Completing the square for Li₄H₄¹⁵⁺ as a tetrahedron with a larger concentric inverted tetrahedron

Nuclei 1–4 (charge 3) are 0.4 from the origin along (1,1,1), (1,−1,−1), (−1,1,−1) and (−1,−1,1); nuclei 5–8 (charge 1) are 0.6 from the origin along (−1,−1,−1), (−1,1,1), (1,−1,1) and (1,1,−1). They are held fixed. An electron in ℝ³, at distances r₁, …, r₈ from them, has H = −½Δ − 3/r₁ − 3/r₂ − 3/r₃ − 3/r₄ − 1/r₅ − 1/r₆ − 1/r₇ − 1/r₈ in atomic units. We bound its ground energy E from below by an inequality that holds point by point.

Bounds are rounded outwards (lower ones down, upper ones up). Gaps, and the percentages of them closed, come from the printed numbers.

For any real vector field F, ‖∇ψ + Fψ‖² ≥ 0 shows that E is at least the infimum of W = V + ½div F − ½|F|², V being H's potential. With unit vectors uᵢ pointing away from the nuclei, div uᵢ = 2/rᵢ. So F = 3u₁ + 3u₂ + 3u₃ + 3u₄ + u₅ + u₆ + u₇ + u₈ cancels V exactly, but reaches |F| = 16 far away and proves only E ≥ −128.

The point group Td makes the sites within {1–4} and {5–8} equivalent. The distances are
site | to 1 | to 2 | to 3 | to 4 | to 5 | to 6 | to 7 | to 8
1 | 0 | 0.653 | 0.653 | 0.653 | 1 | 0.6 | 0.6 | 0.6
5 | 1 | 0.6 | 0.6 | 0.6 | 0 | 0.980 | 0.980 | 0.980

Keep those cusps but let F = Σ fᵢuᵢ weaken with tᵢ = rᵢ/(rᵢ + 0.6). Then V + ½div F = Σ [(fᵢ − Zᵢ)/rᵢ + ½uᵢ·∇fᵢ], Zᵢ being the charges. Tuning the coefficients, and then searching among round ones nearby, gives
f₁ = 3 − 4.1t₁ − 3.8t₁² + 1.6t₁(t₂+t₃+t₄) − 1.8t₁t₅ + 2.9t₁(t₆+t₇+t₈),
f₅ = 1 − 3.5t₅ − 7t₅² + 2.6t₅t₁ + 1.1t₅(t₂+t₃+t₄) − 0.5t₅(t₆+t₇+t₈),
and the others by symmetry. Far away every t is 1, so Σ fᵢ = 4×6.8 + 4×(−5.1) = 6.8 and W = −23.12. At some nearer points, in floating point, with W from the two rounded columns before it:
point | all tᵢ | all fᵢ | V + ½div F | ½F² | W
centroid | 0.40 0.40 0.40 0.40 0.50 0.50 0.50 0.50 | 2.90 2.90 2.90 2.90 −1.70 −1.70 −1.70 −1.70 | −28.392 | 0.000 | −28.392
midway 1–6 | 0.33 0.57 0.48 0.48 0.61 0.33 0.56 0.56 | 3.06 3.12 2.83 2.83 −2.64 −0.27 −2.00 −2.00 | −21.928 | 6.262 | −28.190
midway 1–2 | 0.35 0.35 0.49 0.49 0.56 0.56 0.46 0.46 | 2.98 2.98 2.85 2.85 −2.22 −2.22 −1.24 −1.24 | −26.092 | 1.702 | −27.794
midway 5–6 | 0.53 0.53 0.37 0.37 0.45 0.45 0.59 0.59 | 2.90 2.90 3.01 3.01 −1.12 −1.12 −2.42 −2.42 | −23.265 | 4.824 | −28.089
midway 1–5 | 0.45 0.39 0.39 0.39 0.45 0.52 0.52 0.52 | 2.86 2.91 2.91 2.91 −1.27 −1.84 −1.84 −1.84 | −27.968 | 0.305 | −28.273
At a nucleus W stays finite, but can depend on the direction of approach: −26.50 ± 1.32 at 1 and −25.14 ± 2.79 at 5. The lowest value that a search finds is −28.414, at the distances 0.81, 0.41, 0.41, 0.70, 0.38, 0.93, 0.94, 0.61 from the nuclei. Points prove nothing between them, so interval arithmetic covers space, up to symmetry, with about 100000 boxes, and proves W ≥ −28.42 in all of them and beyond. Hence E ≥ −28.42.

W is concave in the coefficients, so tuning them is a convex problem. The proved floors below come from unrounded coefficients, tuned with a penalty on their size and a margin far away to spare boxes; the last column is the optimum without those, on sample points and uncertified. If ten million boxes give no proof, the penalty is raised, and the table counts only the last try. Gaps are measured from the top of −27.7923 ≤ E ≤ −27.7853, which 20 Sturmian shells give in 1.6 s.
terms in fᵢ | coefficients | E ≥ | gap/(−E) | boxes | time | optimum
tᵢ | 2 | −38.7 | 39% | 3000 | 0.5 s | −38.2
up to tᵢ² | 4 | −33.9 | 22% | 500000 | 2.3 s | −33.7
up to tᵢ⁴ | 8 | −30.9 | 11% | 30000 | 0.7 s | −29.8
up to tᵢ², tᵢtⱼ | 10 | −28.05 | 0.95% | 2000000 | 27 s | −28.02
up to tᵢ³, tᵢtⱼ | 12 | −28.01 | 0.81% | 1000000 | 16 s | −27.86
up to tᵢ⁴, tᵢtⱼ, tᵢ²tⱼ, tᵢtⱼ² | 26 | −27.874 | 0.32% | 3000000 | 38 s | −27.814

From the optimum −33.7, two more powers of tᵢ close 66% of the gap, and the products tᵢtⱼ instead close 96%. Leaving out one product and its symmetric partners lowers the optimum −28.02 to −28.46 for t₁t₆ (0.6 apart), −28.27 for t₁t₅ (1 apart), −28.17 for t₁t₂ (0.653 apart) and −28.10 for t₅t₆ (0.980 apart).